Kerr modes with frequency doubling on an open chain of four sites

The a are boson annihilation operators, with no limit on the numbers n = a†a. Enclose the lowest eigenvalue E₀ of
  (a) H = −8a₁†a₁ − 8a₄†a₄ + a₁†²a₁² + 2a₂†²a₂² + 2a₃†²a₃² + a₄†²a₄² − (2a₂†²a₁ + 6a₃†²a₂ + 2a₄†²a₃ + h.c.)
  (b) H = −4a₁†a₁ − 4a₂†a₂ − 4a₃†a₃ − 4a₄†a₄ + a₁†²a₁² + a₂†²a₂² + a₃†²a₃² + a₄†²a₄² − (3a₂†²a₁ + a₃†²a₂ + 3a₄†²a₃ + h.c.)
  (c) H = a₁†²a₁² + a₂†²a₂² + a₃†²a₃² + a₄†²a₄² − (3a₂†²a₁ + 2a₃†²a₂ + 3a₄†²a₃ + h.c.)
  (d) H = a₁†a₁ + 2a₂†a₂ + 2a₃†a₃ + a₄†a₄ + 2a₁†²a₁² + a₂†²a₂² + a₃†²a₃² + 2a₄†²a₄² − (2a₂†²a₁ + 4a₃†²a₂ + 2a₄†²a₃ + h.c.)

Bounds are rounded outwards (lower ones down, upper ones up). Percentages come from the rounded numbers as printed.

(a) With |A|² = A†A, put each term that changes the n's into a square:
  (2/3)|3a₁ − a₂²|² = 6a₁†a₁ + (2/3)a₂†²a₂² − (2a₂†²a₁ + h.c.)
  (3/2)|4a₂ − a₃²|² = 24a₂†a₂ + (3/2)a₃†²a₃² − (6a₃†²a₂ + h.c.)
  (1/2)|4a₃ − a₄²|² = 8a₃†a₃ + (1/2)a₄†²a₄² − (2a₄†²a₃ + h.c.)
Since a†²a² = n(n − 1), what is left is a function of each whole number n:
  n₁(n₁ − 1) − 14n₁ ≥ −56, at n₁ = 7
  (4/3)n₂(n₂ − 1) − 24n₂ ≥ −120, at n₂ = 9
  (1/2)n₃(n₃ − 1) − 8n₃ ≥ −36, at n₃ = 8
  (1/2)n₄(n₄ − 1) − 8n₄ ≥ −36, at n₄ = 8
The squares are nonnegative, so adding all this gives E₀ ≥ −248.

For an upper bound, take coherent states with α = (2.6, 2.8, 3.2, 3.2), which replace each a and a† by its α. Then ⟨H⟩ = −8·6.76 − 8·10.24 + 45.6976 + 2·61.4656 + 2·104.8576 + 104.8576 − 4·20.384 − 12·28.672 − 4·32.768 = −209.4704.

Hence −248 ≤ E₀ ≤ −209.4704, a gap of 18% of the trial energy's depth below the vacuum (at 0).

(b) Take
  (3/4)|4a₁ − a₂²|² = 12a₁†a₁ + (3/4)a₂†²a₂² − (3a₂†²a₁ + h.c.)
  (1/3)|3a₂ − a₃²|² = 3a₂†a₂ + (1/3)a₃†²a₃² − (a₃†²a₂ + h.c.)
  (3/4)|4a₃ − a₄²|² = 12a₃†a₃ + (3/4)a₄†²a₄² − (3a₄†²a₃ + h.c.)
What is left is
  n₁(n₁ − 1) − 16n₁ ≥ −72, at n₁ = 8
  (1/4)n₂(n₂ − 1) − 7n₂ ≥ −105/2, at n₂ = 14
  (2/3)n₃(n₃ − 1) − 16n₃ ≥ −104, at n₃ = 12
  (1/4)n₄(n₄ − 1) − 4n₄ ≥ −18, at n₄ = 8
So E₀ ≥ −493/2 = −246.5.

For an upper bound, take coherent states with α = (3, 3.5, 3.5, 3.5). Then ⟨H⟩ = −4·9 − 4·12.25 − 4·12.25 − 4·12.25 + 81 + 150.0625 + 150.0625 + 150.0625 − 6·36.75 − 2·42.875 − 6·42.875 = −215.3125.

Hence −246.5 ≤ E₀ ≤ −215.3125, a gap of 14% of the trial energy's depth below the vacuum (at 0).

(c) Take
  (3/4)|4a₁ − a₂²|² = 12a₁†a₁ + (3/4)a₂†²a₂² − (3a₂†²a₁ + h.c.)
  (2/3)|3a₂ − a₃²|² = 6a₂†a₂ + (2/3)a₃†²a₃² − (2a₃†²a₂ + h.c.)
  |3a₃ − a₄²|² = 9a₃†a₃ + a₄†²a₄² − (3a₄†²a₃ + h.c.)
What is left is
  n₁(n₁ − 1) − 12n₁ ≥ −42, at n₁ = 6
  (1/4)n₂(n₂ − 1) − 6n₂ ≥ −39, at n₂ = 12
  (1/3)n₃(n₃ − 1) − 9n₃ ≥ −196/3, at n₃ = 14
  nothing on site 4
So E₀ ≥ −439/3 ≥ −146.3334.

For an upper bound, take coherent states with α = (2.6, 3.4, 3.4, 3.2). Then ⟨H⟩ = 45.6976 + 133.6336 + 133.6336 + 104.8576 − 6·30.056 − 4·39.304 − 6·34.816 = −128.6256.

Hence −146.3334 ≤ E₀ ≤ −128.6256, a gap of 14% of the trial energy's depth below the vacuum (at 0).

(d) Take
  (1/3)|6a₁ − a₂²|² = 12a₁†a₁ + (1/3)a₂†²a₂² − (2a₂†²a₁ + h.c.)
  |4a₂ − a₃²|² = 16a₂†a₂ + a₃†²a₃² − (4a₃†²a₂ + h.c.)
  2|a₃ − a₄²|² = 2a₃†a₃ + 2a₄†²a₄² − (2a₄†²a₃ + h.c.)
What is left is
  2n₁(n₁ − 1) − 11n₁ ≥ −21, at n₁ = 3
  (2/3)n₂(n₂ − 1) − 14n₂ ≥ −242/3, at n₂ = 11
  nothing on site 3
  n₄ ≥ 0, at n₄ = 0
So E₀ ≥ −305/3 ≥ −101.6667.

For an upper bound, take coherent states with α = (1.6, 3.2, 3.6, 1.8). Then ⟨H⟩ = 2.56 + 2·10.24 + 2·12.96 + 3.24 + 2·6.5536 + 104.8576 + 167.9616 + 2·10.4976 − 4·16.384 − 8·41.472 − 4·11.664 = −84.8464.

Hence −101.6667 ≤ E₀ ≤ −84.8464, a gap of 20% of the trial energy's depth below the vacuum (at 0).